Bounds on the spin states of a tetrahedron of two-orbital ions with three electrons

The cluster has eight orbitals and three electrons, with model parameters in eV:
- ions A, B, C and D: orbitals a and b at ε = 0; U = 2.5, J = 0.5
Each atom has Σ εᵢnᵢ + U Σ nᵢ↑nᵢ↓, plus Kanamori's (U − 5J/2)nᵢnⱼ − 2J Sᵢ·Sⱼ + J(c†ᵢ↑c†ᵢ↓cⱼ↓cⱼ↑ + h.c.) for each pair of its orbitals. The hopping −t Σσ (c†ᵢσ cⱼσ + h.c.) has t = 1.4 for A(a)–B(a), B(a)–C(a), C(a)–D(a), A(a)–D(a), A(a)–C(a) and B(a)–D(a); t = 0.35 for A(b)–B(b), B(b)–C(b), C(b)–D(b), A(b)–D(b), A(b)–C(b) and B(b)–D(b).

E(S) is this finite model's lowest energy with total spin S. Which spin is lowest, and how much of the Hilbert space does a proof need?

Bounds are rounded outwards (lower ones down, upper ones up, after a tiny safety margin that can shift even round values). Differences and percentages come from the printed numbers.

Write n(s) for an atom with n electrons and spin s. The atomic multiplets used below are
- A, B, C and D: 0(0) at 0; 1(1/2) at 0; 2(1) at 1; 2(0) at 2 and 3; 3(1/2) at 5

Sort the states of spin S into classes by the multiplet on each atom, merging classes that differ by a symmetry of the bond pattern. If a state's parts have lengths xₖ, then ⟨H⟩ ≥ Σ fₖxₖ² − 2Σ τₖₗxₖxₗ, where fₖ is class k's atomic energy and τₖₗ, for l < k, is the norm of the hopping between two classes. So this comparison matrix's lowest eigenvalue bounds E(S) from below. H also conserves the parity of the electron count in each of {A(a), B(a), C(a), D(a)} and {A(b), B(b), C(b), D(b)}, so each parity sector can have its own matrix, and E(S) is at least the least of their bounds. Numerically a lowest state lies in (even, odd) for S = 1/2 and (odd, even) for S = 3/2. There the matrix has five classes for S = 1/2 and two classes for S = 3/2. Hopping within a class lowers f by the amount shown.

class | A B C D | f | τ to earlier rows, S = 1/2 | τ to earlier rows, S = 3/2 | x² at the bound, S = 1/2 | true weight
1 | 1(1/2) 1(1/2) 1(1/2) 0(0) | 0 | 3.15 within | 1.75 within | 0.452 | 0.475
2 | 2(1) 1(1/2) 0(0) 0(0) | 1 | 3.03 to 1, 2.98 within | 3.19 to 1, 1.83 within | 0.256 | 0.273
3 | 2(0) 1(1/2) 0(0) 0(0) | 2 | 3.30 to 1, 1.25 to 2, 3.03 within | no such state | 0.189 | 0.154
4 | 2(0) 1(1/2) 0(0) 0(0) | 3 | 2.91 to 1, 1.21 to 2, 0.722 to 3, 0.781 within | no such state | 0.073 | 0.070
5 | 3(1/2) 0(0) 0(0) 0(0) | 5 | 2.97 to 2, 1.77 to 3, 0.429 to 4 | no such state | 0.030 | 0.028

With their entries unrounded, the matrices' lowest eigenvalues are at least −8.741 and −4.510. Next, keep all states below a cut in f. Alone they give an upper bound. Keeping their coupling to the rest, whose own block is replaced by floors from its comparison matrix, gives a lower bound. For S = 1/2 the cuts keep 64 and 136 of 168 states. The last row is a verified diagonalization, and the others took 0.1 s in all.

method | E(1/2) | E(3/2)
classes by charge alone | ≥ −8.731 | ≥ −5.036
classes by multiplet | ≥ −9.368 | ≥ −5.036
classes by multiplet and parity | ≥ −8.741 | ≥ −4.734
cut at 1 eV | [−8.741, −3.149] | [−4.734, −1.749]
cut at 3 eV | [−8.391, −7.172] | [−4.440, −4.439]
all states | [−8.3721, −8.3720] | [−4.4399, −4.4398]

For S = 1/2 the multiplet bound in the sector shown misses the last row's upper end by 0.369 eV, or 4.4% of |E(1/2)|, which measures the gain from hopping. Making the true state's couplings between classes all negative changes nothing, so the slack comes from its parts not attaining the norms and floors. Finer classes needn't help: for S = 1/2, splitting the charge classes by multiplet lowers the bound. The ground state is a doublet, and the quartet is 3932.1 to 3932.3 meV higher. Given its upper bound, the rows down to classes by charge alone already exclude the other spin shown.

With every hopping scaled, the bound by multiplet and parity and a numerical eigenvector give these brackets.

factor | E(1/2) | E(3/2) | width/|E(1/2)|
0.25 | [−1.649, −1.600] | [−0.889, −0.871] | 3.1%
0.5 | [−3.926, −3.776] | [−2.130, −2.028] | 4.0%
1.5 | [−13.635, −13.045] | [−7.366, −6.876] | 4.5%
2 | [−18.552, −17.743] | [−10.005, −9.320] | 4.6%